Bounds on the lowest ²Σ⁺ and ⁴Σ⁺ levels of three electrons on charges 5/2 and 1 at R = 2.5 bohr

Three electrons move in the continuum around fixed point charges: X(1) and X(2) are a distance R apart, where R = 2.5. In atomic units Ĥ = h₁ + h₂ + h₃ + 1/r₁₂ + 1/r₁₃ + 1/r₂₃, with h = −∇²/2 − (5/2)/r_X(1) − 1/r_X(2). Energies omit the Coulomb energy among the centres, (5/2)/2.5 = 1. The point group is C∞v, of whose rotations about the z axis only multiples of 45° are used to sort the states. In each of the sectors ²Σ⁺ (totally symmetric) and ⁴Σ⁺, the levels are E₀ ≤ E₁ ≤ …, with each multiplet counted once. Enclose E₀.

Bounds are rounded outwards (lower ones and ρ down, upper ones up). Percentage gaps come from the printed numbers.

The simplest bound unites the centres. With the hydrogen-like g_A = −∇²/2 − 3.5/r_A, h = (5/7)g_X(1) + (2/7)g_X(2), so dropping the repulsion and filling each g's shells gives at least −13.78125 for doublets (1s² 2s) and −9.1875 for quartets (1s 2s 2p). The states of h below −0.297 are counted by the eigenvalues above 1 of its Birman–Schwinger kernel. Expanding that in 1300 Sturmians, with a bound on the rest, shows that eigenvalue number 31 is at most 0.97, so there are only 30: 10×σ + 6×π + 3×δ + φ. Gaussian orbitals |i⟩ approximate those, and 6×σ + 3×π + δ more allow for correlation. Bounds on their residuals prove h ≥ Σ eᵢ|i⟩⟨i| − 0.297(1 − P), where P projects on all 44. These are the main ones used below, with their radius about the centre of charge, their mean inverse distance from each kind of centre (which shows where they sit) and their e:

orbital | √⟨r²⟩ | ⟨1/r_X(1)⟩ | ⟨1/r_X(2)⟩ | e
1σ | 0.982 | 2.50 | 0.40 | −3.529
2σ | 1.89 | 0.55 | 1.02 | −1.529
1π | 2.09 | 0.65 | 0.39 | −1.144
3σ | 2.69 | 0.66 | 0.28 | −1.049
4σ | 2.5 | 0.55 | 0.67 | −0.871
5σ | 4.1 | 0.31 | 0.38 | −0.660
1δ | 3.7 | 0.33 | 0.28 | −0.603
6σ | 5.4 | 0.31 | 0.18 | −0.517
1φ | 5.8 | 0.20 | 0.19 | −0.364

Without repulsion a configuration has its bare energy, the sum of its e. Bazley's projection restores part of the repulsion: by Cauchy–Schwarz, 1/r₁₂ is at least the operator that is (Q r₁₂ Q)⁻¹ on a set Q of orbital pairs and 0 elsewhere. One use of it is to split Ĥ into pairs, as half the sum of hᵢ + hⱼ + 2/rᵢⱼ. Each term is then above −4.204 (³Σ⁺) as a triplet and −4.631 (¹Σ⁺) as a singlet. That gives (3/4)(−4.204 − 4.631) ≥ −6.627 for doublets, which have on average 3/2 pairs of each kind, and (3/2)(−4.204) ≥ −6.306 for quartets, whose three pairs are all triplets. With the three projected repulsions kept together, a state with an electron outside P is only known to lie above the other two electrons' bound plus that electron's −0.297. That is a ceiling on the bounds, at −5.730 − 0.297 = −6.027 for doublets and −4.606 − 0.297 = −4.903 for quartets. With all pairs in Q, the sectors with the lowest bounds are:

sector | lowest configuration | bare | configurations | E₀ ≥
²Σ⁺ | (1σ)² 2σ | −3.529 − 3.529 − 1.529 = −8.587 | 3328 | −6.393
²Π | (1σ)² 1π | −3.529 − 3.529 − 1.144 = −8.202 | 4741 | ceiling
²Δ | (1σ)² 1δ | −3.529 − 3.529 − 0.603 = −7.661 | 3508 | ceiling
²Φ | (1σ)² 1φ | −3.529 − 3.529 − 0.364 = −7.422 | 2349 | ceiling
⁴Σ⁺ | 1σ 2σ 3σ | −3.529 − 1.529 − 1.049 = −6.107 | 1412 | −4.945
⁴Π | 1σ 2σ 1π | −3.529 − 1.529 − 1.144 = −6.202 | 2245 | −4.924
⁴Σ⁻ | 1σ (1π)² | −3.529 − 1.144 − 1.144 = −5.817 | 1076 | ceiling
⁴Δ | 1σ 2σ 1δ | −3.529 − 1.529 − 0.603 = −5.661 | 1628 | ceiling
⁴Φ | 1σ 2σ 1φ | −3.529 − 1.529 − 0.364 = −5.422 | 1085 | ceiling

The next bare energies in ²Σ⁺ are (1σ)² 3σ at −8.107, (1σ)² 4σ at −7.929 and (1σ)² 5σ at −7.718. The next bare energies in ⁴Σ⁺ are 1σ 2σ 4σ at −5.929, 1σ 2σ 5σ at −5.718 and 1σ 2σ 6σ at −5.575. With Q limited to pairs of the lowest orbitals (37 s in all), the ceiling and the first two levels' bounds are:

orbitals | ²Σ⁺ ceiling | E₀ ≥ | E₁ ≥ | ⁴Σ⁺ ceiling | E₀ ≥ | E₁ ≥
2 | −6.206 | −6.959 | −6.781 | −4.971 | −5.686 | −5.508
4 | −6.203 | −6.956 | −6.778 | −4.933 | −5.686 | −5.508
5 | −6.185 | −6.760 | −6.561 | −4.931 | −5.506 | −5.295
8 | −6.178 | −6.561 | −6.542 | −4.923 | −5.287 | −5.144
13 | −6.175 | −6.556 | −6.396 | −4.919 | −5.140 | −5.071
18 | −6.168 | −6.549 | −6.244 | −4.917 | −4.993 | −4.970
30 | −6.165 | −6.544 | ceiling | −4.916 | −4.968 | ceiling
37 | −6.137 | −6.510 | ceiling | −4.909 | −4.956 | ceiling
44 | −6.027 | −6.393 | ceiling | −4.903 | −4.945 | ceiling

For a normalized ψ of K symmetrized correlated Gaussians, λ = ⟨Ĥ⟩ is an upper bound and r = (Ĥ − λ)ψ is the residual. If λ < ρ ≤ E₁, then (Ĥ − E₀)(Ĥ − ρ) ≥ 0, which gives Temple's E₀ ≥ λ − ‖r‖²/(ρ − λ). Even with half its kinetic energy, h is certified to stay above −7.1. So with T the electrons' kinetic energy and any s > 0, Ĥ + c ≥ (T + s)/2 for c = 21.3 + s/2. Dividing the product by Ĥ + c discounts the residual's short wavelengths, and gives the weighted bound E₀ ≥ λ − μ(ρ + c)/(ρ − λ) for a certified μ ≥ 2⟨r|(T + s)⁻¹|r⟩. Both norms are rounded up far enough to cover the rounding of λ.

²Σ⁺ has ρ = −6.027, s = 5 and c = 23.8:

K | λ | ‖r‖² | μ | Temple's bound | weighted bound | seconds
4 | −6.219 | 12.5 | 0.132 | −71.4 | −18.438 | 0.3
8 | −6.269 | 9.33 | 0.0538 | −44.9 | −10.221 | 0.7
16 | −6.293 | 6.07 | 0.0221 | −29.2 | −7.770 | 1.5
32 | −6.303 | 3.33 | 0.00534 | −18.4 | −6.647 | 3.7
64 | −6.3053 | 1.86 | 0.00136 | −12.99 | −6.3922 | 11
128 | −6.3058 | 0.783 | 0.000235 | −9.12 | −6.3208 | 37
256 | −6.30592 | 0.419 | 4.57×10⁻⁵ | −7.81 | −6.30884 | 140

In the last row ρ − λ = 0.27892, so the weighted bound subtracts 4.57×10⁻⁵·17.773/0.27892 ≤ 0.00292.

⁴Σ⁺ has ρ = −4.903, s = 5 and c = 23.8:

K | λ | ‖r‖² | μ | Temple's bound | weighted bound | seconds
4 | −4.870 | 8.52 | 0.0752 | no bound | no bound | 0.4
8 | −4.904 | 5.60 | 0.0298 | −5605.0 | −568.035 | 0.9
16 | −4.923 | 4.08 | 0.0191 | −209.0 | −22.970 | 1.6
32 | −4.933 | 2.35 | 0.00580 | −83.3 | −8.587 | 4.2
64 | −4.9360 | 1.51 | 0.00154 | −50.7 | −5.8179 | 13
128 | −4.9367 | 0.672 | 0.000309 | −24.9 | −5.1100 | 41
256 | −4.9368 | 0.405 | 6.55×10⁻⁵ | −17.0 | −4.9735 | 160

In the last row ρ − λ = 0.0338, so the weighted bound subtracts 6.55×10⁻⁵·18.897/0.0338 ≤ 0.0367.

Here are the lower bounds together. In brackets is each one's gap to the best upper bound, relative to the ionization energy (the ion's ground energy, from a separate trial function, less this level's upper bound: −5.650 + 6.305 = 0.655 for ²Σ⁺) and the mean electron repulsion (1.011 for ⁴Σ⁺).

method | ²Σ⁺ | ⁴Σ⁺
united centres | −13.782 (1141%) | −9.188 (420%)
bare | −8.587 (348%) | −6.107 (116%)
pairs | −6.627 (49%) | −6.306 (135%)
Bazley, 44 orbitals | −6.393 (13%) | −4.945 (0.81%)
Temple | −7.81 (230%) | −17.0 (1193%)
weighted | −6.30884 (0.45%) | −4.9735 (3.6%)
E₀ ∈ | [−6.30884, −6.30592] | [−4.945, −4.9368]

⁴Σ⁺ − ²Σ⁺ is in [1.36092, 1.37204], and the first row whose bound on ⁴Σ⁺ proves that order is "bare". The lowest doublet is ²Σ⁺, as the same methods give at least −6.027 in every other sector. The lowest quartet is ⁴Σ⁺, as the same methods give ⁴Π ≥ −4.924 and at least −4.903 in every other sector. The last trial functions have these means, which are not bounds (Σ runs over the electrons or their pairs, and equivalent centres are averaged):

state | kinetic energy | r₁₂ | Σ1/rᵢⱼ | Σ1/r_X(1) | Σ1/r_X(2)
²Σ⁺ | 5.472 | 2.32 | 2.021 | 4.775 | 1.863
⁴Σ⁺ | 4.156 | 3.62 | 1.011 | 3.355 | 1.717